A stack of three layers of electrons and holes

Fermions with the Coulomb interaction fill parallel planes, each with density 1/(πr_s²) and a neutralizing background in that plane, with no tunnelling. In Hartree units, we bound the ground-state energy per particle, ε, for d = 1, 2 and 4.

Layer | Height z | Charge | r_s | Flavours | Mass
1 | 0 | −1 | 1.5 | 4 | 0.5
2 | d | 1 | 3 | 2 | 5
3 | 2d | 1 | 4 | 6 | 1

Bounds on ε are rounded outwards (lower ones down, upper ones up). Gaps and the trial's gain come from the printed numbers.

A layer with ν flavours has kinetic energy at least t = 1/(ν m r_s²), and its Fermi sea has the exchange energy −8/(3π√ν r_s). From above, each layer is independently a sea, a polarized sea or a crystal (a polarized determinant of Gaussians on a triangular lattice). Let x be its share of the particles.

Layer | Share x | t | Exchange | Best state | Kinetic | Potential
1 | 64/89 | 0.222222 | −0.283 | sea | 0.2222 | −0.2829
2 | 16/89 | 0.011111 | −0.200 | crystal | 0.0445 | −0.3313
3 | 9/89 | 0.010417 | −0.0866 | crystal | 0.0787 | −0.2292
So Σxt = 0.1629 and ε ≤ −0.110.

From below (Onsager, Lieb–Narnhofer), smear each charge of layer i, and its background, over a ball of radius Rᵢ, and let zᵢⱼ be the layers' distances. By Newton's theorem that can only lower repulsion, and leaves attraction alone if Rᵢ + Rⱼ ≤ zᵢⱼ. The smeared energy is positive, once the self-energies 3x/(5R) are added. A sheet's potential is −2πn|z|, so unsmearing the backgrounds costs xᵢ⟨|zᵢⱼ + h − h′| − zᵢⱼ⟩/r_s,j² for each ordered pair of layers, h and h′ being heights in their balls. Within a layer that's 18xR/(35r_s²). For hollow shells 3/5 and 18/35 become 1/2 and 2/3.

d = 1 | 1 | 2 | 3
R | 0.64 | 0.36 | 1.36
R/r_s | 0.43 | 0.12 | 0.34
self-energy | 0.6742 | 0.2996 | 0.0446
own background | 0.1052 | 0.0037 | 0.0044
Opposite charges about touch for 1–2 (0.64 + 0.36 ≤ 1) and 1–3 (0.64 + 1.36 ≤ 2). The overlap 2–3 (0.36 + 1.36 > 1) costs 0.0004. So ε ≥ 0.1629 − 1.0184 − 0.1133 − 0.0004, which certifies −0.970.

d = 2 | 1 | 2 | 3
R | 1.17 | 0.83 | 2.83
R/r_s | 0.78 | 0.28 | 0.71
self-energy | 0.3688 | 0.1300 | 0.0214
own background | 0.1923 | 0.0085 | 0.0092
Opposite charges about touch for 1–2 (1.17 + 0.83 ≤ 2) and 1–3 (1.17 + 2.83 ≤ 4). The overlap 2–3 (0.83 + 2.83 > 2) costs 0.0011. So ε ≥ 0.1629 − 0.5202 − 0.2100 − 0.0011, which certifies −0.569.

d = 4 | 1 | 2 | 3
R | 1.58 | 2.42 | 3.9
R/r_s | 1.1 | 0.81 | 0.98
self-energy | 0.2731 | 0.0446 | 0.0156
own background | 0.2597 | 0.0249 | 0.0127
Opposite charges about touch for 1–2 (1.58 + 2.42 ≤ 4). The overlap 2–3 (2.42 + 3.9 > 4) costs 0.0005. So ε ≥ 0.1629 − 0.3333 − 0.2973 − 0.0005, which certifies −0.469.

ε ≥ | d = 1 | d = 2 | d = 4
equal shells | −0.953 (R = 0.5) | −0.568 (R = 1) | −0.517 (R = 1.47)
unequal shells | −0.835 | −0.544 | −0.491
unequal balls | −0.970 | −0.569 | −0.469
best gap/0.273, the trial's gain over Σxt | 266% | 159% | 132%